Barta bounds for the 2pσ level of CB¹⁰⁺ at R = 0.3

An electron in ℝ³ has H = −½Δ − 6/r_A − 5/r_B in atomic units, with A and B fixed 0.3 apart. With ξ = (r_A+r_B)/0.3 and η = (r_B−r_A)/0.3, 2pσ is f(ξ)g(η), where f has no node and g has one node. We enclose its energy E without any integral.

Bounds are rounded outwards (lower ones down, upper ones up). Gaps come from the printed bounds.

For E = −(200/9)p², 2r_Ar_B(H−E) acts on fg as the sum of
X = −(ξ²−1)∂² − 2ξ∂ + p²(ξ²−1) − 3.3ξ and Y = −(1−η²)∂² + 2η∂ + p²(1−η²) − 0.3η.
X's lowest eigenvalue α and Y's second β grow with p and cancel at 2pσ, so α + β ≥ 0 at some p proves E ≥ −(200/9)p². Barta's inequality, applied between the nodes, keeps them within the ranges of Xf/f and Yg/g for trial functions with the right numbers of nodes. These ratios have poles unless Xf and Yg vanish at the nodes.

From below, take p = 0.935, t = (ξ−1)/(ξ+1) in [0,1), and f = (ξ+1)^(0.77) e^(−0.935ξ)h(t). Then Xf/f has the term (1.87×1.77 − 3.3)ξ ≥ 0.0099, and the rest is −2.2099 − 0.5929t − [t(1−t)²h″ + (1 − 4.2t − 0.54t²)h′]/h. Put h = exp(∫v dt) with v = 0.13. That makes the rest
−2.3399 − 0.0638t + 0.104t² − 0.0169t³,
whose turning and end values are −2.3399 at t = 0, −2.3502 at 0.33 and −2.3166 at 1. Adding the ξ term's 0.0099, α ≥ −2.341.
Put g = (η−0.08)exp(∫v dη) with v = ℓ + (η−0.08)(0.17), where ℓ ≈ 0.0805 has the least degree that makes Yg vanish at 0.08. Then Yg/g = 0.8742 − 0.3η − 0.8742η² − (1−η²)(0.1745 + 0.0228η + 0.0289η²) + 2η(0.0669 + 0.17η) − (−1.6729 − 0.1610η − 0.34η²), the last bracket coming from differentiating the factor (η−0.08). That is
2.3726 − 0.0279η − 0.0486η² + 0.0228η³ + 0.0289η⁴,
whose turning and end values are 2.3580 at η = −1, 2.3763 at −0.26, 2.3427 at 0.81 and 2.3477 at 1. So β ≥ 2.342, α + β ≥ 0.001, and E ≥ −(200/9)(0.935)² ≥ −19.43. Here and below, coefficients are shown rounded, but each step and value uses the exact ones.

From above, take p = 0.926, and f = (ξ+1)^(0.781) e^(−0.926ξ)h(t). Then Xf/f has the term (1.852×1.781 − 3.3)ξ ≤ −0.001588, and the rest is −2.2274 − 0.6100t − [t(1−t)²h″ + (1 − 4.142t − 0.562t²)h′]/h. Put h = exp(∫v dt) with v = 0.13. That makes the rest
−2.3574 − 0.0884t + 0.1069t² − 0.0169t³,
whose turning and end values are −2.3574 at t = 0, −2.3771 at 0.46 and −2.3559 at 1. Adding the ξ term's −0.001588, α ≤ −2.357.
Put g = (η−0.083)exp(∫v dη) with v = ℓ + (η−0.083)(0.17 − 0.003η), where ℓ ≈ 0.0836 has the least degree that makes Yg vanish at 0.083. Then Yg/g = 0.8575 − 0.3η − 0.8575η² − (1−η²)(0.1751 + 0.0177η + 0.0286η² − 0.0010η³ + (9×10⁻⁶)η⁴) + 2η(0.0695 + 0.1702η − 0.003η²) − (−1.6739 − 0.1732η − 0.34η² + 0.006η³)
= 2.3563 − 0.0056η − 0.0305η² + 0.0067η³ + 0.0286η⁴ − 0.0010η⁵ + (9×10⁻⁶)η⁶,
whose turning and end values are 2.3543 at η = −1, 2.3498 at −0.76, 2.3565 at −0.09, 2.3464 at 0.70 and 2.3545 at 1. So β ≤ 2.357, α + β ≤ 0, and E ≤ −(200/9)(0.926)² ≤ −19.05.

At p = 0.935, α's floor −2.341 becomes −2.80 without the coefficient 0.13. At p = 0.935, β's floor 2.342 becomes 2.15 with the node 0.08 at 0.03, 2.18 with the node 0.08 at 0.13 and 1.99 without the coefficient 0.17. Without (ξ+1)^(0.77), Xf/f would fall like −1.43ξ and give no bound.

Tuning p, the nodes and the polynomials in the two exponents, of the listed degrees in t and η, gives these bounds on E. It starts from a fit to the finite-difference results below. The slack is how far the floors lie under α and β at the true p.
degrees | lower | upper | gap/(−E) | slack under α, β | time
0, 1 | −25.4 | −14.9 | 55% | 0.5, 0.3 | 30 ms
0, 2 | −22.1 | −17.9 | 22% | 0.5, 0.005 | 50 ms
1, 3 | −19.26 | −19.08 | 0.94% | 0.002, 0.002 | 60 ms
1, 4 | −19.25 | −19.12 | 0.68% | 0.002, 0.0001 | 60 ms
2, 5 | −19.2246 | −19.2218 | 0.015% | 0.0002, 3×10⁻⁵ | 70 ms
3, 7 | −19.222764 | −19.222701 | 0.00033% | 2×10⁻⁶, <10⁻⁶ | 90 ms
4, 9 | −19.2227510 | −19.2227492 | 9.4×10⁻⁶% | <10⁻⁶, <10⁻⁶ | 0.1 s

Finite differences, uncertified, give E ≈ −19.2227 and α = −β ≈ −2.353, with g vanishing at η ≈ 0.084.